Free energy of a sixteen-vertex model on the square lattice

Each edge of the infinite square lattice is empty (0) or carries a bond (1). A vertex has Boltzmann weight 3 with no bond or two bonds in line; 1 with one bond, two bonds at a right angle, three bonds or four bonds. Bound κ = lim Z^(1/N), where Z sums these weights on a rectangle of N vertices, with the outgoing edges free. The free energy per vertex is −kT ln κ.

Bounds are rounded outwards (lower ones down, upper ones up). Gaps and percentages come from the printed numbers.

Let λₙ and μₙ be the growth factors of Z per row on an open strip and on a cylinder, with rows of n vertices. Building Z column by column instead uses a matrix S that is symmetric, because the weights are mirror symmetric. Rayleigh's principle for S, with half of a strip as trial vector, gives κ^(n−m) ≥ λₙ/λₘ for even m < n, and tr Sⁿ gives κⁿ ≤ μₙ for even n (Calkin–Wilf).

Each growth factor is the top eigenvalue of a transfer matrix T, in which a row stands for the n edges that lead to the next. Rows equivalent under spatial symmetry form one class. Entry (i, j) sums the weights of all rows of class j that can follow one of class i.

With no vertices a row is one free edge, so λ₀ = 2.
Strip of 1, on 0, 1: T = [8 4; 4 6], so λ₁ = 7 + √17 ≈ 11.123.
Strip of 2, on 00, 01, 11: T = [32 32 8; 16 32 12; 8 24 20] has the characteristic factor x³ − 84x² + 1440x − 5120, so λ₂ ≈ 62.159.
Cylinder of 2, joined both ways round, on 00, 01, 11: T = [20 16 4; 8 18 6; 4 12 12] has the characteristic factor x³ − 50x² + 600x − 1824, so μ₂ ≈ 33.879.
Strip of 3, on 000, 001, 010, 011, 101, 111: T = [128 128 64 64 32 16; 64 128 32 64 48 24; 64 64 96 96 16 24; 32 64 48 104 24 40; 32 96 16 48 76 36; 16 48 24 80 36 68] maps (50, 39, 39, 32, 31, 26) to (17344, 13600, 13632, 11080, 10796, 9052), so 11080/32 ≤ λ₃ ≤ 13632/39. Numerically, λ₃ ≈ 347.86.
Cylinder of 3, on 000, 001, 011, 111: T = [72 96 48 8; 32 84 56 12; 16 56 68 20; 8 36 60 40] maps (21, 16, 13, 11) to (3760, 2876, 2336, 1964), so 1964/11 ≤ μ₃ ≤ 2876/16. Numerically, μ₃ ≈ 179.49.
Strip of 4, on 0000, 0001, 0010, 0011, 0101, 0110, 0111, 1001, 1011, 1111: T = [512 512 512 256 256 128 128 128 128 32; 256 512 256 256 256 64 128 192 192 48; 256 256 512 256 256 192 192 64 128 48; 128 256 256 352 192 96 208 96 208 80; 128 256 256 192 336 96 192 96 200 72; 128 128 384 192 192 320 320 32 96 80; 64 128 192 208 192 160 352 48 152 136; 128 384 128 192 192 32 96 296 288 72; 64 192 128 208 200 48 152 144 328 120; 32 96 96 160 144 80 272 72 240 232] maps (53, 42, 42, 34, 33, 34, 28, 33, 27, 23) to (103648, 81360, 81552, 66304, 64768, 66480, 54352, 64128, 52760, 44480), so 44480/23 ≤ λ₄ ≤ 64768/33. Numerically, λ₄ ≈ 1947.6.
Cylinder of 4, on 0000, 0001, 0011, 0101, 0111, 1111: T = [272 512 256 128 128 16; 128 392 256 128 160 24; 64 256 280 96 208 40; 64 256 192 180 200 36; 32 160 208 100 264 68; 16 96 160 72 272 136] maps (27, 21, 17, 17, 14, 12) to (26608, 20744, 16888, 16660, 13972, 11832), so 16660/17 ≤ μ₄ ≤ 13972/14. Numerically, μ₄ ≈ 989.39.

Each eigenvalue lies between a Rayleigh quotient and the largest ratio (Tv)ᵢ/vᵢ of a positive vector (Collatz–Wielandt), and what follows uses those enclosures unrounded, or the exact values. The table skips some odd n, takes the best m, and gives the least gap so far in ln κ over the estimated entropy, Δ ≈ 1.23 per vertex.
n | m | κ ≥ | κ ≤ | gap/Δ | time
1 | 0 | 5.5615 | – | – | <0.01 s
2 | 0 | 5.5748 | 5.8206 | 3.5% | <0.01 s
3 | 2 | 5.5963 | – | 3.2% | <0.01 s
4 | 2 | 5.5976 | 5.6085 | 0.16% | <0.01 s
5 | 4 | 5.5995 | – | 0.13% | <0.01 s
6 | 4 | 5.59965 | 5.60031 | 0.0096% | <0.01 s
8 | 6 | 5.599840 | 5.599885 | 0.00065% | <0.01 s
10 | 8 | 5.5998564 | 5.5998598 | 4.9×10⁻⁵% | <0.01 s
12 | 10 | 5.59985789 | 5.59985815 | 3.8×10⁻⁶% | 0.04 s
14 | 12 | 5.599858015 | 5.599858035 | 2.9×10⁻⁷% | 0.2 s

In ln κ, the row n = 4 lies 0.033% of Δ below the best lower bound and 0.13% above the best upper one, whereas the naive λ₄^(1/4) = 6.643 lies 14% above the upper.

Altogether 1.7227412429 ≤ ln κ ≤ 1.7227412466. Averaging each vertex weight independently, like Pauling, gives κ ≈ 4 × 22/16 = 5.5000, whose logarithm lies 1.5% of Δ below the lower bound.